The one-dimensional soft-Coulomb model of [H–Li–H–H]²⁺

Four electrons on a continuous line repel by w(r) = 1/√(r² + 2.25), in atomic units. Fixed nuclei of charges 1, 3, 1 and 1 at x = −3.75, −1.25, 1.25 and 3.75 attract each with v(x) = −1/√((x + 3.75)² + 2.25) − 3/√((x + 1.25)² + 2.25) − 1/√((x − 1.25)² + 2.25) − 1/√((x − 3.75)² + 2.25). E is the lowest singlet, and E′ the lowest triplet. Nuclear repulsion is not included.

Bounds, including those on v and orbital energies, are rounded outwards (lower ones down, upper ones up). Gaps come from the printed numbers.

Cutting the line at ±13 with Neumann conditions can only lower E, and v ≥ −0.490 outside. With one, two, three or four electrons out there, their repulsion dropped and the rest bounded as below, the energy is at least −5.897 − 0.490 = −6.387, −4.572 − 2 × 0.490 = −5.552, −2.547 − 3 × 0.490 = −4.017 or −4 × 0.490 = −1.960. So a lower bound for |x| < 13 holds on the whole line, up to −6.387.

At the nuclei, v(−3.75) = −2/3 − 3/√8.5 − 1/√27.25 − 1/√58.5 = −2.018, v(−1.25) = −1/√8.5 − 2 − 1/√8.5 − 1/√27.25 = −2.878, v(1.25) = −1/√27.25 − 3/√8.5 − 2/3 − 1/√8.5 = −2.230 and v(3.75) = −1/√58.5 − 3/√27.25 − 1/√8.5 − 2/3 = −1.715. Inside the cuts, orbitals 1 to 4 have energies of at least −2.547, −2.060, −1.746, −1.471. Dropping w gives E ≥ −2 × 2.547 − 2 × 2.060 = −9.214.

A preliminary trial state gives E ≤ −6.85. Bazley's inequality w ≥ P[P(w + c)⁻¹P]⁻¹P − c holds for any projection P and shift c > 0. If P keeps the orbital products with energy under the cutoff −6.85 + 6c, all others stay at or above −6.85, and a finite matrix gives the bound. Projected singly, the pairs in the orbitals (1,1,2,2), even or odd under exchange, would trade means for harmonic means:
pair | number | ⟨w⟩ | 1/⟨1/(w + 0.02)⟩ − 0.02
(1,1) even | 1 | 0.537 | 0.506
(1,2) odd | 3 | 0.433 − 0.062 ≈ 0.371 | 0.341
(1,2) even | 1 | 0.433 + 0.062 ≈ 0.495 | 0.450
(2,2) even | 1 | 0.417 | 0.347
First order is about −9.214 + 0.537 + 3 × 0.371 + 0.495 + 0.417 ≈ −6.652. The cutoff −6.73 keeps 102 singlets and gives −6.862. The best trial state's main configurations in the first eight orbitals have these uncertified weights.
orbitals | energy | in that matrix's lowest state | in the best trial state
(1,1,2,2) | −2 × 2.547 − 2 × 2.060 = −9.214 | 0.6146 | 0.6124
(1,1,2,4) | −2 × 2.547 − 2.060 − 1.471 = −8.625 | 0.2184 | 0.2188
(1,1,2,3) | −2 × 2.547 − 2.060 − 1.746 = −8.900 | 0.0678 | 0.0678
(1,2,2,3) | −2.547 − 2 × 2.060 − 1.746 = −8.413 | 0.0449 | 0.0458
(1,1,3,3) | −2 × 2.547 − 2 × 1.746 = −8.586 | 0.0288 | 0.0287
(1,1,4,4) | −2 × 2.547 − 2 × 1.471 = −8.036 | 0.0060 | 0.0060
(1,2,3,3) | −2.547 − 2.060 − 2 × 1.746 = −8.099 | 0.0036 | 0.0037
all others | – | 0.0159 | 0.0168

Rayleigh–Ritz with walls at ±13 gives upper bounds, and gaps are relative to w's effect, 2.36.
c | cutoff | Neumann states | lower | upper | gap | time
0.02 | −6.73 | 102 | −6.8620 | −6.8573 | 0.20% | 0.10 s
0.15 | −5.95 | 278 | −6.8591 | −6.8576 | 0.064% | 0.18 s
0.3 | −5.05 | 747 | −6.85830 | −6.85783 | 0.020% | 0.49 s
So −6.85830 ≤ E ≤ −6.85783. Removing electrons in turn (the least spin is lowest, by Lieb–Mattis) leaves [H–Li–H–H]³⁺ in [−5.89602, −5.89590], costing 0.96181 to 0.96240, then [H–Li–H–H]⁴⁺ in [−4.57140, −4.57139], costing 1.32450 to 1.32463, then [H–Li–H–H]⁵⁺ in [−2.54647, −2.54646], costing 2.02492 to 2.02494.

The same method encloses the other state.
state | bound without w (inside the cuts) | main orbitals and weight | lower | upper | minus E
lowest triplet | −8.900 | (1,1,2,3), 68% | −6.75693 | −6.75639 | [0.10090, 0.10191]

Moving the four nuclei gives:
spacings | nuclear repulsion | that plus E | E′ − E
1.5, 1.5, 1.5 | 7w(1.5) + 4w(3) + w(4.5) = 4.7032 | [−3.14320, −3.14253] | [0.24662, 0.24806]
2, 2, 2 | 7w(2) + 4w(4) + w(6) = 3.8980 | [−3.42704, −3.42650] | [0.16532, 0.16716]
2.5, 2.5, 2.5 | 7w(2.5) + 4w(5) + w(7.5) = 3.297985 | [−3.56032, −3.55984] | [0.10090, 0.10191]
3, 3, 3 | 7w(3) + 4w(6) + w(9) = 2.8434 | [−3.61510, −3.61422] | [0.05568, 0.05766]
4, 4, 4 | 7w(4) + 4w(8) + w(12) = 2.2127 | [−3.6322, −3.6307] | [0.0115, 0.0155]
The total falls at each step outwards.